Moment hierarchy for the spin-1/2 XY model in a field on the pendant-spin hyperkagome lattice, J = (1, 1), h = 1

Spins 1/2 with Pauli matrices X, Y, Z sit on the infinite hyperkagome lattice with one extra site hanging from every site. Its 3D cell has twelve sites (A1 to A6, B1 to B6), and A4(0,1,0) is A4 shifted by (0,1,0) cells. Each cell's 18 bonds form two symmetry classes:
class 1, J₁ = 1: A1–A2, A1–A3, A1–A4, A1–A5, A2–A4(0,1,0), A2–A5, A2–A6(0,1,0), A3–A4, A3–A5(0,0,1), A3–A6(−1,0,0), A4–A6, A5–A6(−1,0,−1) (making a connected net)
class 2, J₂ = 1: A1–B1, A2–B3, A3–B5, A4–B4, A5–B2, A6–B6 (to the pendant sites, making dimers)
H = Σ J (XᵢXⱼ + YᵢYⱼ) − h Σ Zᵢ counts each bond once, with h = 1. Bound the ground-state energy per site, e.

Bounds and proved ranges are rounded outwards (lower ends down, upper ends up). Gaps and percentages come from the printed numbers.

Let t₁, t₂ be the means of ⟨XX + YY⟩ over each class and m(A), m(B) those of ⟨Z⟩ over each letter's sites. Then e = t₁ + 0.5 t₂ − 0.5 m(A) − 0.5 m(B). Averaged over spin rotations about z, a bond has ⟨XX⟩ = ⟨YY⟩ = t/2. Squares give a first bound. Products are symmetrized, so that anticommuting strings cancel, and a string outside H is bounded by ±1.
Call A1 site 0 and A2, A3, A4, A5, B1 sites 1 to 5, with T₁ = X₀X₁+X₀X₂+X₀X₃+X₀X₄+Y₀Y₁+Y₀Y₂+Y₀Y₃+Y₀Y₄, T₂ = X₀X₅+Y₀Y₅ and T₃ = Z₀. For V = −3.11 − 0.47 T₁ − 0.32 T₂ + T₃,
  0 ≤ V² = 9.6721 + 2.9234 T₁ + 1.9904 T₂ − 6.22 T₃ + 0.2209 T₁² + 0.3008 T₁T₂ − 0.94 T₁T₃ + 0.1024 T₂² − 0.64 T₂T₃ + T₃².
On average T₁ = 4t₁, T₂ = t₂, T₃ = m(A), T₁² ≤ 32 + 4t₁, T₁T₂ ≤ 8, T₁T₃ = 0, T₂² ≤ 4, T₂T₃ = 0 and T₃² = 1, so 12.5772 t₁ + 1.9904 t₂ − 6.22 m(A) ≥ −20.5569.
Call B1 site 0 and A1 site 1, with T₁ = X₀X₁+Y₀Y₁ and T₂ = Z₀. For V = −1.69 − 0.68 T₁ + T₂,
  0 ≤ V² = 2.8561 + 2.2984 T₁ − 3.38 T₂ + 0.4624 T₁² − 1.36 T₁T₂ + T₂².
On average T₁ = t₂, T₂ = m(B), T₁² ≤ 4, T₁T₂ = 0 and T₂² = 1, so 2.2984 t₂ − 3.38 m(B) ≥ −5.7057.
Multiplying by 0.07951 and 0.1479 and adding gives e ≥ −2.47836 + R, with the remainder R = −0.00002 t₁ + 0.00181 t₂ − 0.00545 m(A) − 0.0001 m(B) (rounded away from zero). Since t₁ ≤ 2, t₂ ≥ −2, m(A) ≤ 1 and m(B) ≤ 1, R ≥ −0.00921. So e ≥ −2.4876.

Any state bounds e from above. These repeat a unit along the given cell vectors, perhaps with commuting or disjoint gates on top, so that interval arithmetic can evaluate them on the infinite lattice.
optimized unit | repeated by | e ≤
twelve unentangled spins | (1,0,0) (0,1,0) (0,0,1) | −1.2990
twelve spins with 18 commuting gates exp(−iθSᶻSᶻ), one a bond, in local axes | (1,0,0) (0,1,0) (0,0,1) | −1.3733
one 14-site and one 10-site cluster | (1,1,2) (1,0,0) (0,1,0) | −1.3840
one 14-site and one 10-site cluster joined by three 4-site gates | (1,1,2) (1,0,0) (0,1,0) | −1.4051

The matrix ⟨P†Q⟩ over any list of operators is positive semidefinite in every state. A ground state averaged over symmetries keeps its energy, so entries can be equated under translations and 24 point operations, and many vanish or coincide by spin symmetries and time reversal. Optimizing over the remaining entries, or moments, is a semidefinite program, whose dual certificate is verified in interval arithmetic. Lists are centred on A1 and B1, with 1 included, and reach is the sum of an operator's sites' distances from the centre, in bonds. For example, with A1, A2, B1, A3 as sites 0 to 3, the matrix's real part includes
P \ Q | X₀ | X₁ | X₂ | iZ₀Y₂ | iZ₀Y₃
X₀ | 1 | (1/2)t₁ | (1/2)t₂ | (1/2)t₂ | (1/2)t₁
X₁ | (1/2)t₁ | 1 | ⟨X₁X₂⟩ | 0 | 0
X₂ | (1/2)t₂ | ⟨X₁X₂⟩ | 1 | −⟨Z₀Z₂⟩ | 0
iZ₀Y₂ | (1/2)t₂ | 0 | −⟨Z₀Z₂⟩ | 1 | ⟨X₁X₂⟩
iZ₀Y₃ | (1/2)t₁ | 0 | 0 | ⟨X₁X₂⟩ | 1

rung | operators added (how many at each centre) | moments | e ≥ | relative gap to −1.4051 | uncertified t₁, t₂, m(A), m(B) | seconds
1 | X, Y, Z to reach 1 (18+6); H's own bond strings to reach 1 (10+2) | 17 | −1.7015 | 21% | −0.73, −1.28, 0.21, 0.46 | <0.1
2 | X, Y, Z to reach 3 (126+54); H's own bond strings to reach 4 (46+14) | 311 | −1.6667 | 19% | −0.67, −1.33, 0.33, 0.33 | 0.3
3 | other Pauli strings on bonds to reach 2 (49+7) | 468 | −1.5276 | 8.7% | −0.57, −1.28, 0.13, 0.50 | 0.4
4 | products of spins two steps apart to reach 2 (180+36) | 1194 | −1.5052 | 7.1% | −0.56, −1.20, 0.15, 0.55 | 2
5 | other Pauli strings on bonds to reach 4 (161+49); products of spins two steps apart to reach 3 (288+36); three-spin products to reach 2 (270+0) | 3935 | −1.4695 | 4.6% | −0.54, −1.03, 0.20, 0.63 | 27
Three-spin products live on connected triples.

Starting from rung 4's −1.5052, each group of operators is either dropped or extended by one shell, and the extensions' gains were used to choose rung 5:
operators | e ≥ if dropped | next reach (how many) | moments | e ≥ if extended
X, Y, Z | −1.5201 | 4 (270+126) | 2140 | −1.5049
H's own bond strings | −1.5620 | 5 (94+38) | 1625 | −1.5049
other Pauli strings on bonds | −1.5530 | 3 (133+35) | 1617 | −1.4970
products of spins two steps apart | −1.5276 | 3 (288+36) | 1818 | −1.4989
three-spin products | absent | 2 (270+0) | 1955 | −1.4823
Dropping H's own bond strings costs most, 0.0568 or 57% of that rung's gap. Of the extensions that were run, that of three-spin products gains most, 0.0229 or 23% of that rung's gap.

Rung 5 raises the −2.4876 worked out above to −1.4695, with a separate certificate that isn't printed. So −1.4695 ≤ e ≤ −1.4051, which is 0.1061 to 0.1705 below the unentangled state's −1.2990. Diagonalizing 12 sites with periods (1,0,0) (0,1,0) (0,0,1) gives an uncertified −1.4546. Minimizing and maximizing a mean under rung 4 and e ≤ −1.4051 bounds it too.
symmetry-averaged mean | rung 5, uncertified | best trial state | proved range
t₁ | −0.540 | −0.479 | −0.645 to −0.405
t₂ | −1.031 | −1.006 | −1.691 to −0.422
m(A) | 0.197 | 0.231 | not run
m(B) | 0.630 | 0.615 | 0.039 to 0.938
XX on A1–B2 (2 steps) | 0.176 | not run | 0.038 to 0.272
XX on A1–A6 (2 steps) | 0.083 | not run | −0.313 to 0.539
XX on A1–B6 (3 steps) | −0.063 | not run | −0.534 to 0.352
XX on A1–B2(0,0,1) (3 steps) | −0.063 | not run | not run
XX on A1–B2(0,−1,0) (4 steps) | 0.050 | not run | not run

At other values of h, rung 4 and a state with commuting gates, its repeating unit and angles chosen afresh for each row, give these bounds, beside the rung's uncertified means:
h | e ≥ | e ≤ | relative gap | t₁ | t₂ | m(A) | m(B) | XX on A1–B2
0.25 | −1.3461 | −1.1597 | 16% | −0.52 | −1.62 | 0.02 | 0.11 | 0.24
0.5 | −1.3746 | −1.2014 | 14% | −0.53 | −1.52 | 0.06 | 0.27 | 0.23
0.75 | −1.4281 | −1.2727 | 12% | −0.55 | −1.37 | 0.11 | 0.41 | 0.22
1.25 | −1.6083 | −1.5017 | 7.1% | −0.55 | −0.87 | 0.26 | 0.73 | 0.17
1.5 | −1.7473 | −1.6555 | 5.5% | −0.52 | −0.65 | 0.38 | 0.83 | 0.14
2 | −2.0887 | −2.0328 | 2.7% | −0.39 | −0.36 | 0.60 | 0.92 | 0.09